Weighted clusters for the spin-1/2 Heisenberg model in a field on a modulated simple cubic lattice, J = (0.6, 1), h = 3.5

Spins 1/2 sit on an infinite simple cubic lattice with a periodic pattern of couplings. Its 3D cell has four sites (A1, A2, B, C), and B(0,1,0) is B shifted by (0,1,0) cells. Each cell's twelve bonds form two symmetry classes:
class 1, J₁ = 0.6: A1–B, A1–B(0,1,0), A1–B(−1,1,0), A2–B, A2–B(−1,0,0), A2–B(−1,1,0) (making sheets)
class 2, J₂ = 1: A1–C, A1–C(1,0,0), A1–C(0,1,0), A2–C(0,0,1), A2–C(−1,0,1), A2–C(0,−1,1) (making sheets)
H = Σ J Sᵢ·Sⱼ − h Σ Sᶻᵢ counts each bond once, with h = 3.5 and ħ = 1. Bound the ground-state energy per site, e.

Bounds are rounded outwards (lower ones down, upper ones up), and the levels in the term-by-term sum down; a tiny safety margin can shift even round values. Unless stated otherwise, gaps and percentages come from the printed numbers.

Let c₁, c₂ be the means of ⟨S·S⟩ over each class and m(A), m(B), m(C) those of ⟨Sᶻ⟩ over each letter's sites. Then e = 0.9 c₁ + 1.5 c₂ − 1.75 m(A) − 0.875 m(B) − 0.875 m(C). Let each bond take the field (35/48)|J| from an A site, (35/36)|J| from a B site and (7/12)|J| from a C site. One bond splits by its total Sᶻ, with levels −0.15 ± √(0.3² + (7/96)²), −173/480, 317/480 in class 1; −0.25 ± √(0.5² + (7/96)²), −0.40625, 0.90625 in class 2. Term by term, e ≥ −(3/2) × 0.4588 − (3/2) × 0.7553 > −1.8212.

Any state bounds e from above. These repeat a unit along the given cell vectors, perhaps with commuting or disjoint gates on top, so that interval arithmetic can evaluate them on the infinite lattice.
optimized unit | repeated by | e ≤
four unentangled spins | (1,0,0) (0,1,0) (0,0,1) | −1.2566
four spins with 12 commuting gates exp(−iθSᶻSᶻ), one a bond, in local axes | (1,0,0) (0,1,0) (0,0,1) | −1.2887
one 16-site cluster | (2,−2,0) (1,1,0) (0,1,−1) | −1.2801
one 16-site cluster joined by four 4-site gates | (1,−1,1) (1,−1,−1) (0,2,0) | −1.2941

For Anderson's cluster bound, spread one cell's total couplings, 3.6 for c₁, 6 for c₂, −7 for m(A), −3.5 for m(B) and −3.5 for m(C), over the matching terms in a cluster, to make an operator W. Averaged over its symmetry copies, ⟨W⟩ = 4e in the ground state, so e ≥ λ/4 for its lowest eigenvalue λ. The weights can be tuned, and other terms added with weights that cancel over equivalent places, since neither changes that average. These are six of 50 clusters tried with tuned weights, each the best trade-off of bound and simplicity in its size range, except V, picked as a weaker contrast:
I, a class-2 square with one of its 16 neighbours: A1, C, A2(1,0,−1), C(1,0,0), B
II, a class-2 square with three of its 16 neighbours: A1, C, A2(1,0,−1), C(1,0,0), B, A1(0,−1,0), A1(1,−1,0)
III, a class-2 square with five of its 16 neighbours: A1, C, A2(1,0,−1), C(1,0,0), B, A1(0,−1,0), A1(1,−1,0), C(1,−1,0), C(0,1,0)
IV, a class-2 square with eight of its 16 neighbours: A1, C, A2(1,0,−1), C(1,0,0), B, B(0,1,−1), C(0,1,0), C(1,−1,0), A1(0,−1,0), A1(1,−1,0), A2(0,1,−1), A2(1,1,−1)
V, a class-2 hexagon with six of its 20 neighbours: A1, C, A1(−1,0,0), C(−1,1,0), A1(−1,1,0), C(0,1,0), B, B(−1,0,0), B(0,1,0), B(−2,1,0), B(−1,2,0), B(−2,2,0)
VI, a class-2 square with eight of its 16 neighbours and two further sites: A1, C, A2(1,0,−1), C(1,0,0), B, B(0,1,−1), C(0,1,0), C(1,−1,0), A1(0,1,−1), A2(1,−1,0), A1(0,−1,0), A1(1,−1,0), A2(0,1,−1), A2(1,1,−1)

The table has certified lower bounds on e, with the number of free weights in brackets. The gap is from a row's best bound to the best trial state's energy, relative to that energy's magnitude, 1.2941.
cluster | sites | bonds by class | equal weights | tuned weights | added pair terms | added three-site terms | gap | seconds
I | 5 | 1+4 | −1.5383 | −1.4297 (2) | −1.4297 (4) | −1.4297 (8) | 10% | 0.2
II | 7 | 3+6 | −1.4112 | −1.3878 (5) | −1.3816 (15) | −1.3805 (45) | 6.7% | 0.7
III | 9 | 3+10 | −1.4187 | −1.3618 (10) | −1.3581 (36) | −1.3569 (134) | 4.9% | 4
IV | 12 | 6+14 | −1.3569 | −1.3427 (6) | −1.3392 (24) | −1.3382 (98) | 3.4% | 12
V | 12 | 6+6 | −1.4005 | none free | −1.3983 (2) | −1.3982 (7) | 8.0% | 2
VI | 14 | 8+14 | −1.4105 | −1.3407 (8) | −1.3377 (28) | not run | 3.4% | 17
On VI, tuned weights close 60% of the gap from −1.4105 and added pair terms 2.6%. The 9 sites of III beat the 12 of V by 0.0413.

Number the sites of IV from 1 to 12. Each row's terms share its weight evenly.
for | terms | equal weight | mean in a ground state of that W | tuned weight
c₁ | 1–5, 3–6 | 1.2 | −0.075 | 1.9
c₁ | 5–9, 5–10, 6–11, 6–12 | 2.4 | −0.034 | 1.7
c₂ | 1–2, 1–4, 2–3, 3–4 | 12/7 | −0.275 | 3.1
c₂ | 1–7, 3–8 | 6/7 | −0.233 | 1.1
c₂ | 2–9, 2–11, 4–10, 4–12 | 12/7 | −0.249 | 1.3
c₂ | 7–11, 7–12, 8–9, 8–10 | 12/7 | −0.211 | 0.5
m(A) | 1, 3 | −7/3 | 0.237 | −4.5
m(A) | 9, 10, 11, 12 | −14/3 | 0.305 | −2.5
m(B) | 5, 6 | −3.5 | 0.385 | −3.5
m(C) | 2, 4 | −1.75 | 0.085 | −2.6
m(C) | 7, 8 | −1.75 | 0.181 | −0.9
Equal weights let m(A) be 0.237 on site 1 but 0.305 on the equivalent site 9. Tuning gives these two terms the weights −2.3 and −0.63, and both means become 0.295 in a mixture of the tuned W's lowest states. For total Sᶻ = 1, 2, 3, 4, 5, W's lowest levels are −4.8782, −5.2110, −5.3721, −5.3695, −5.1671, and no other sector goes below the least of them. With these rounded weights, interval Cholesky factorization proves W ≥ −5.3721, so e ≥ −1.3431. The table's −1.3427 comes from a separate certificate, with the weights tuned to seven decimals.

That optimum still tells apart operators that the lattice makes equivalent. Added terms equalize the sets (a), (b) and (c) in turn, each the best of up to four tried, using five of the 18 further free weights.
set | added terms | mean just before its turn | weight
(a) | SˣSˣ + SʸSʸ on 1–9, 1–10, 3–11, 3–12 | 0.152 | −0.57
(a) | SˣSˣ + SʸSʸ on 9–10, 11–12 | 0.168 | 0.57
(b) | SˣSˣ + SʸSʸ on 1–2, 1–4, 2–3, 3–4 | −0.209 | 1.87
(b) | SˣSˣ + SʸSʸ on 1–7, 3–8 | −0.209 | 0.56
(b) | SˣSˣ + SʸSʸ on 2–9, 2–11, 4–10, 4–12 | −0.212 | −0.23
(b) | SˣSˣ + SʸSʸ on 7–11, 7–12, 8–9, 8–10 | −0.212 | −2.2
(c) | Sᶻ₁Sᶻ₁₀, Sᶻ₃Sᶻ₁₂, Sᶻ₁Sᶻ₉, Sᶻ₃Sᶻ₁₁ | 0.082 | −0.47
(c) | Sᶻ₉Sᶻ₁₀, Sᶻ₁₁Sᶻ₁₂ | 0.086 | 0.47
The eleven earlier weights are now 1.84, 1.76, 2.11, 0.83, 1.23, 1.83, −4.62, −2.38, −3.5, −2.32, −1.18. With this rounding, W ≥ −5.3593, so e ≥ −1.3399, a gain of 0.0032. With unrounded weights, the three steps bring 36%, 50% and 14% of the gain. The table's −1.3392 comes from a separate certificate, with all 24 free weights tuned to seven decimals.

The best lower bound is the table's entry for VI with added pair terms, whose certificate isn't printed. So −1.3377 ≤ e ≤ −1.2941, which is 0.0375 to 0.0811 below the unentangled state's −1.2566. Diagonalizing 16 sites with periods (2,−2,0) (1,1,0) (0,1,−1) gives an uncertified −1.3200.
uncertified mean | optimum of cluster VI | best trial state | difference × coefficient in e
c₁ | −0.0073 | 0.0633 | 0.0635
c₂ | −0.1863 | −0.1319 | 0.0816
m(A) | 0.3097 | 0.3463 | −0.0641
m(B) | 0.4036 | 0.4346 | −0.0271
m(C) | 0.1788 | 0.1908 | −0.0105
The last column adds up to 0.0434, which differs from cluster VI's gap of 0.0436 owing to rounding.

Retuning cluster IV, without added terms, at other values of h gives these bounds, beside some of its uncertified means:
h | e ≥ | m(A) | m(B) | m(C)
0.5 | −0.8859 | 0.02 | 0.02 | −0.01
1.5 | −0.9450 | 0.09 | 0.13 | 0.06
2.5 | −1.0939 | 0.18 | 0.26 | 0.10
4.5 | −1.6921 | 0.43 | 0.48 | 0.37
5.5 | −2.1501 | 0.50 | 0.50 | 0.50
7.5 | −3.1501 | 0.50 | 0.50 | 0.50
Used as a trial state at another h, the original ground state has energy e + (−0.5 m(A) − 0.25 m(B) − 0.25 m(C))(h − 3.5), which can't be below that row's bound. Since e ≤ −1.2941, h = 4.5 gives 0.5 m(A) + 0.25 m(B) + 0.25 m(C) ≤ (−1.6921 + 1.2941)/(−1) ≤ 0.398 and h = 2.5 gives 0.5 m(A) + 0.25 m(B) + 0.25 m(C) ≥ (−1.0939 + 1.2941)/1 ≥ 0.200.